The best order of 9 unequal ions in a linear harmonic trap

9 classical particles move on the x axis: 2 of kind A (charge q = 1, trap energy 0.5x²), 4 of kind B (charge q = 2, trap energy 2x²) and 3 of kind C (charge q = 4, trap energy 2x²). A pair at distance r adds qq′/r. Find the order in the ground state, and enclose its energy E₀.

Bounds, including the cost of other orders, are rounded outwards (lower ones down, upper ones up), and the closest rival's energy down and its slack up. Percentages come from the printed bounds.

Clusters first. Write each trap energy as kx²/2. The k total 30, so Lagrange's identity bounds the trap energy below by Σ_pairs kk′r²/60, and each pair can be minimized alone.
pair | number | energy | best r | minimum
AA | 1 | (1/60)r² + 1/r | 3.107 | 0.4827
AB | 8 | (1/15)r² + 2/r | 2.466 | 1.2164
AC | 6 | (1/15)r² + 4/r | 3.107 | 1.9310
BB | 6 | (4/15)r² + 4/r | 1.957 | 3.0652
BC | 12 | (4/15)r² + 8/r | 2.466 | 4.8658
CC | 3 | (4/15)r² + 16/r | 3.107 | 7.7239
So E₀ ≥ 121.75. The sum of a triple's three such pair energies has the minimum (certified as below) ABA 3.012 (×4), ACA 4.603 (×3), ABB 5.831 (×12), ABC 8.310 (×24), ACC 12.412 (×6), BBB 10.260 (×4), BBC 13.871 (×18), CBC 18.391 (×12), CCC 25.853 (×1). Each pair lies in 7 triples, and dividing the total by 7 gives E₀ ≥ 129.57. The 126 clusters of 4, divided by 21, give 136.57. The 126 clusters of 5, divided by 35, give 142.68.

In a fixed order each pair energy is convex in x′ − x, so it lies above its tangent at trial positions, a constant force qq′/r². The particles then decouple. With G the net force on one from the others, minimizing kx²/2 − Gx gives E ≥ E_trial − Σ (kx − G)²/(2k) for that whole order. Take AACBBBBCC at −4, −3.26, −2.24, −1.21, −0.53, 0.12, 0.79, 1.75, 3.13. For each later particle, a row gives the distance, the pair energy and the force on that particle.
A₁ | 0.74, 1.3514, 1.826 | 1.76, 2.2727, 1.291 | 2.79, 0.7168, 0.257 | 3.47, 0.5764, 0.166 | 4.12, 0.4854, 0.118 | 4.79, 0.4175, 0.087 | 5.75, 0.6957, 0.121 | 7.13, 0.561, 0.079
A₂ | 1.02, 3.9216, 3.845 | 2.05, 0.9756, 0.476 | 2.73, 0.7326, 0.268 | 3.38, 0.5917, 0.175 | 4.05, 0.4938, 0.122 | 5.01, 0.7984, 0.159 | 6.39, 0.626, 0.098
C₃ | 1.03, 7.767, 7.541 | 1.71, 4.6784, 2.736 | 2.36, 3.3898, 1.436 | 3.03, 2.6403, 0.871 | 3.99, 4.01, 1.005 | 5.37, 2.9795, 0.555
B₄ | 0.68, 5.8824, 8.651 | 1.33, 3.0075, 2.261 | 2, 2, 1 | 2.96, 2.7027, 0.913 | 4.34, 1.8433, 0.425
B₅ | 0.65, 6.1538, 9.467 | 1.32, 3.0303, 2.296 | 2.28, 3.5088, 1.539 | 3.66, 2.1858, 0.597
B₆ | 0.67, 5.9701, 8.911 | 1.63, 4.908, 3.011 | 3.01, 2.6578, 0.883
B₇ | 0.96, 8.3333, 8.681 | 2.34, 3.4188, 1.461
C₈ | 1.38, 11.5942, 8.402
particle | G | kx | slack
A₁ | −3.945 | −4 | 0.0015
A₂ | −3.317 | −3.26 | 0.0016
C₃ | −9.008 | −8.96 | 0.00029
B₄ | −4.976 | −4.84 | 0.0023
B₅ | −2.078 | −2.12 | 0.00022
B₆ | 0.652 | 0.48 | 0.0037
B₇ | 3.145 | 3.16 | 2.8×10⁻⁵
C₈ | 7.027 | 7 | 9.1×10⁻⁵
C₉ | 12.5 | 12.52 | 5.0×10⁻⁵
The rows' pair energies sum to 7.0769 + 8.1397 + 25.465 + 15.4359 + 14.8787 + 13.5359 + 11.7521 + 11.5942, and the trap adds 53.8348. The minimum for AACBBBBCC is therefore in [161.7034, 161.7133].

trial for AACBBBBCC | lower | upper | gap/E₀
equal spacing 0.9 from −4.2, matched to the equilibrium | 100 | 169 | 43%
equilibrium rounded to 0.1 | 158.6 | 161.9 | 2.0%
equilibrium rounded to 0.01 | 161.7034 | 161.7133 | 0.0061%
equilibrium rounded to 0.001 | 161.71226 | 161.71246 | 0.00012%
Measured from the final upper bound, the cluster bounds leave 25%, 20%, 16% and 12%.

The closest rival, ACBBBBCCA, taken at −3.78, −2.55, −1.46, −0.76, −0.1, 0.56, 1.48, 2.78, 3.98, has the unbalanced forces 0.037, −0.188, 0.201, 0.119, −0.246, −0.094, 0.279, −0.103, −0.004, so it can't go below its energy less its slack, 161.955 − 0.032 = 161.923. Certifying all 636 orders (up to reflection) at their equilibria, in interval arithmetic, took 1.3 s. The table has the lowest 14 and the highest two.
rank | order | spacings | E, at least
1 | AACBBBBCC | 0.73, 1.02, 1.03, 0.68, 0.65, 0.67, 0.96, 1.38 | 161.71244
2 | ACBBBBCCA | 1.22, 1.10, 0.70, 0.66, 0.66, 0.93, 1.29, 1.20 | 161.953
3 | ACABBBBCC | 1.20, 0.86, 0.64, 0.67, 0.65, 0.67, 0.96, 1.38 | 162.489
4 | ACBBBBCAC | 1.22, 1.10, 0.70, 0.65, 0.66, 0.92, 0.85, 0.92 | 163.01
5 | ACCBBBBAC | 1.20, 1.29, 0.92, 0.66, 0.65, 0.69, 0.68, 0.93 | 163.06
6 | ACBBBBACC | 1.22, 1.10, 0.69, 0.65, 0.65, 0.57, 0.77, 1.36 | 163.62
7 | CAABBBBCC | 0.89, 0.49, 0.61, 0.66, 0.65, 0.66, 0.96, 1.38 | 163.77
8 | AACCBBBBC | 0.72, 1.00, 1.23, 0.90, 0.66, 0.66, 0.71, 1.19 | 163.79
9 | ACBABBBCC | 1.21, 1.07, 0.54, 0.54, 0.64, 0.66, 0.96, 1.37 | 163.81
10 | ACBBBCBCA | 1.22, 1.10, 0.70, 0.66, 0.85, 0.88, 1.10, 1.21 | 163.98
11 | CABBBBCAC | 0.93, 0.67, 0.68, 0.65, 0.66, 0.92, 0.85, 0.92 | 164.12
12 | ACBBBABCC | 1.22, 1.09, 0.69, 0.64, 0.51, 0.52, 0.94, 1.37 | 164.31
13 | AACBBBCBC | 0.73, 1.02, 1.03, 0.68, 0.66, 0.87, 0.89, 1.19 | 164.33
14 | ACBBABBCC | 1.22, 1.09, 0.68, 0.51, 0.51, 0.66, 0.95, 1.37 | 164.34
635 | BBCAACCBB | 0.77, 0.82, 0.67, 0.40, 0.67, 1.04, 0.83, 0.78 | 190.53
636 | BBAACCCBB | 0.75, 0.49, 0.40, 0.67, 1.04, 1.05, 0.83, 0.78 | 190.67
The first equilibrium's energy is at most 161.71245. So 161.71244 ≤ E₀ ≤ 161.71245, and the ground state is AACBBBBCC. Any inequivalent order costs at least 0.24 more, about 0.15% of E₀.